Local energies for atoms coupled to cavities on an open chain of four sites

The bonds ⟨ij⟩ are 1–2, 2–3, 3–4. N bosonic excitations hop by −Σ t(bᵢ†bⱼ + bⱼ†bᵢ). On sites 1 and 4 a two-level atom holds at most one, at energy δ, and elsewhere a cavity holds any number, at energy 0. Enclose the lowest eigenvalue E₀ for
  (a) N = 3; t = 1; δ = 0
  (b) N = 3; t = 1 on 2–3 and 2 elsewhere; δ = −3

Bounds are rounded outwards (lower ones down, upper ones up). Percentages come from the rounded numbers as printed.

(a) Use the symmetric wavefunction ψ of the N positions, labelled by the sites' occupations. A hop from a site with n bosons then carries a factor n. No off-diagonal element is positive, so by Perron–Frobenius some ground state is nonnegative and has every symmetry. Up to the site permutation (1 4)(2 3), the amplitudes (with their weights) are ψ₁ on 1200 (6), ψ₂ on 1110 (12), ψ₃ on 1101 (12), ψ₄ on 1020 (6), ψ₅ on 0300 (2), ψ₆ on 0210 (6). The weight w counts the configurations that share an amplitude, times N!/Π nᵢ!. H is symmetric for the squared norm Σ wψ², and ⟨H⟩ = Σ wψ(Hψ)/Σ wψ². On the amplitudes, H acts as
  (Hψ)₁ = −2ψ₂ − ψ₅
  (Hψ)₂ = −ψ₁ − ψ₃ − ψ₄ − ψ₆
  (Hψ)₃ = −ψ₂ − ψ₃ − ψ₄
  (Hψ)₄ = −2ψ₂ − 2ψ₃ − ψ₆
  (Hψ)₅ = −3ψ₁ − 3ψ₆
  (Hψ)₆ = −2ψ₂ − ψ₄ − ψ₅ − 2ψ₆
The row sums are −3, −4, −3, −5, −6, −6, so E₀ ≥ −6 (Gershgorin).

For any positive ψ, the lowest level is a weighted average of the entry-by-entry ratios Hψ/ψ, as the overlap of ψ with that nonnegative ground state shows. So the least ratio is a lower bound (Barta), while ⟨H⟩ is an upper bound. ψ = (2, 2, 1, 2, 3, 3) gives Hψ = (−7, −8, −5, −9, −15, −15), with ratios −3.5, −4, −5, −4.5, −5, −5. The least gives E₀ ≥ −5, and ⟨H⟩ = (−84 − 192 − 60 − 108 − 90 − 270)/(24 + 48 + 12 + 24 + 18 + 54) = −67/15 ≤ −4.4666.

ψ = (9, 10, 6, 11, 19, 19) gives Hψ = (−39, −45, −27, −51, −84, −88), with ratios of about −4.33, −4.5, −4.5, −4.64, −4.42, −4.63. The least gives E₀ ≥ −51/11 ≥ −4.6364, and ⟨H⟩ = (−2106 − 5400 − 1944 − 3366 − 3192 − 10032)/(486 + 1200 + 432 + 726 + 722 + 2166) = −6510/1433 ≤ −4.5429.

ψ = (38, 45, 27, 51, 83, 88) gives Hψ = (−173, −204, −123, −232, −378, −400), with ratios of about −4.55, −4.53, −4.56, −4.55, −4.55, −4.55. The least gives E₀ ≥ −41/9 ≥ −4.5556, and ⟨H⟩ = (−39444 − 110160 − 39852 − 70992 − 62748 − 211200)/(8664 + 24300 + 8748 + 15606 + 13778 + 46464) ≤ −4.5457.

Hence −4.5556 ≤ E₀ ≤ −4.5457, a gap of 0.22% of the trial energy's depth below the best unsymmetrized configuration (at 0). Numerically (uncertified) E₀ ≈ −4.54574, so the lower bound has over 99% of the slack.

(b) Now
  (Hψ)₁ = −3ψ₁ − 2ψ₂ − 2ψ₅
  (Hψ)₂ = −ψ₁ − 3ψ₂ − 2ψ₃ − ψ₄ − 2ψ₆
  (Hψ)₃ = −2ψ₂ − 7ψ₃ − 2ψ₄
  (Hψ)₄ = −2ψ₂ − 4ψ₃ − 3ψ₄ − 2ψ₆
  (Hψ)₅ = −6ψ₁ − 3ψ₆
  (Hψ)₆ = −4ψ₂ − 2ψ₄ − ψ₅ − 2ψ₆
The row sums are −7, −9, −11, −11, −9, −9, so E₀ ≥ −11.

ψ = (2, 4, 6, 6, 3, 4) gives Hψ = (−20, −40, −62, −58, −24, −39), with ratios of about −10, −10, −10.33, −9.67, −8, −9.75. The least gives E₀ ≥ −31/3 ≥ −10.3334, and ⟨H⟩ = (−240 − 1920 − 4464 − 2088 − 144 − 936)/(24 + 192 + 432 + 216 + 18 + 96) = −1632/163 ≤ −10.0122.

ψ = (5, 9, 14, 13, 6, 9) gives Hψ = (−45, −91, −142, −131, −57, −86), with ratios of about −9, −10.11, −10.14, −10.08, −9.5, −9.56. The least gives E₀ ≥ −71/7 ≥ −10.1429, and ⟨H⟩ = (−1350 − 9828 − 23856 − 10218 − 684 − 4644)/(150 + 972 + 2352 + 1014 + 72 + 486) = −8430/841 ≤ −10.0237.

ψ = (21, 48, 78, 71, 26, 45) gives Hψ = (−211, −482, −784, −711, −261, −450), with ratios of about −10.05, −10.04, −10.05, −10.01, −10.04, −10. The least gives E₀ ≥ −392/39 ≥ −10.0513, and ⟨H⟩ = (−26586 − 277632 − 733824 − 302886 − 13572 − 121500)/(2646 + 27648 + 73008 + 30246 + 1352 + 12150) ≤ −10.0374.

Hence −10.0513 ≤ E₀ ≤ −10.0374, a gap of 0.34% of the trial energy's depth below the best unsymmetrized configuration (at −6). Numerically E₀ ≈ −10.0375, so the lower bound has over 99% of the slack.